Zero-point energy of HTeF with the exact kinetic energy

In HTeF, let ρ₁ and ρ₂ be the vectors from the central Te to H and F, in units of 1.668 and 1.928 Å, and θ the angle between them. Put uᵢ = 1/|ρᵢ|, zᵢ = 1 − uᵢ and d = cos θ + 0.059. With the commonest isotopes and the centre of mass removed, in cm⁻¹,

H = −6.012∇₁² − 0.2387∇₂² − (0.216∇₁ + 0.1868∇₂)² + V₁ + V₂ + (6.012u₁² + 0.2387u₂²)(3110d² + 490d³) + W,
V₁ = 182000z₁² − 68000z₁³ + 60000z₁⁶,
V₂ = 330000z₂² − 606000z₂³ + 70000000z₂⁶,
W = 6100z₁z₂ + 5100z₁u₁d − 9300z₂u₁d.

The potential was fitted to B3LYP/def2-TZVPP gradients near equilibrium, except for the sixth powers, which were added to keep each Vᵢ above most of its quadratic term. The rounded numbers define H. Bound the lowest of its levels E₀ ≤ E₁ ≤ … with zero angular momentum. All claims are about this model, not about experiment.

Bounds, including any figure marked "at least", are rounded outwards (lower ones down, upper ones up), and the coefficients of inequalities in the safe direction. Gaps and percentages come from the printed bounds.

Three steps lead to a solvable operator below H. The term with the sum of gradients is the central Te atom's kinetic energy, which is nonnegative and is dropped. By Sturm's theorem V₁ ≥ 148000z₁² and V₂ ≥ 271000z₂². And completing squares, 6100z₁z₂ ≥ −1170z₁² − 7960z₂², 5100z₁u₁d ≥ −5040z₁² − 215·6.012u₁²d² and −9300z₂u₁d ≥ −16800z₂² − 215·6.012u₁²d²; the bend on the other bond is lowered by the same 430d², to match.

At zero angular momentum ψ depends only on the lengths ρᵢ and on c = cos θ, and on ρ₁ρ₂ψ each −∇ᵢ² acts as −∂²/∂ρᵢ² + uᵢ²L², with L² = −∂_c(1 − c²)∂_c. What is left therefore separates, since both bonds see the same angular operator L² + 2680d² + 490d³. Its lowest levels λ are at least 50.89 and 153.06, as found in Legendre polynomials with the potential among high degrees replaced by its minimum.

Each bond is then a Kratzer problem k(−∂²/∂ρ² + λu²) + Dz², with levels D(1 − g/n²) for g = D/k and n = v + ½ + √(g + λ + ¼), v = 0, 1, …. For Te–H, k = 6.012 and D = 148000 − 1170 − 5040 = 141790, so g ≈ 23584.5 and the lowest has n − √g ≈ 0.666411 and an energy of at least 1222.6. For Te–F, k = 0.2387 and D = 271000 − 7960 − 16800 = 246240, so g ≈ 1031590 and the lowest has n − √g ≈ 0.525175 and an energy of at least 254.45. Adding the two bonds' energies at the same λ, for quanta (v₁, v₂, angular), gives E₀ ≥ 1477.05 from (0, 0, 0), E₁ ≥ 1960.46 from (0, 1, 0), E₂ ≥ 2104.45 from (0, 0, 1) and E₃ ≥ 2442.45 from (0, 2, 0) (300 ms).

That bound on E₀ is 208.0 under the best upper bound below, or 12% of E₀. In the best trial state below (uncertified), the central atom's kinetic energy accounts for 25.0 of it, the lowered stretching curves for 121.7 and the cross terms for 52.2; the other 9.1 is gained by relaxing the state.

Now take ρ₁^173.6 exp(−173ρ₁) ρ₂^1099.4 exp(−1098ρ₂) (1 − cos θ)^29(1 + cos θ)^26 times a polynomial in ρ₁, ρ₂ and cos θ. All integrals are rational multiples of its norm (4.2 s). The Ritz energy ε is an upper bound, and with E₁ ≥ 1960.46 and the variance σ², Temple's lower bound is ε − σ²/(1960.46 − ε), provided that the denominator is positive.

degree | functions | ε | σ² | Temple's bound | gap/E₀
0 | 1 | 1688 | 3226 | 1675 | 0.77%
2 | 10 | 1685.5 | 1138 | 1681.2 | 0.26%
4 | 35 | 1685.075 | 15.25 | 1685.019 | 0.0033%
6 | 84 | 1685.0709 | 1.170 | 1685.0665 | 0.00026%
8 | 165 | 1685.07060 | 0.09441 | 1685.07025 | 2.1×10⁻⁵%
10 | 286 | 1685.07059 | 0.01034 | 1685.07054 | 3.0×10⁻⁶%

So 1685.07054 ≤ E₀ ≤ 1685.07059 for HTeF. The harmonic frequencies of this H are 2100.6, 700.1 and 599.4, and half their sum, 1700.05, is too high by at least 14. The best state has ⟨z₁⟩ = 0.00917, ⟨z₂⟩ = 0.00208 and ⟨d⟩ = −0.0031, uncertified.

Gaps and ratios use the printed bounds unless stated. Intermediate decimals and uncertified values are each rounded from full precision, but the half sum and the gain from relaxing use the printed ones. The final lower bound is the row of degree 10.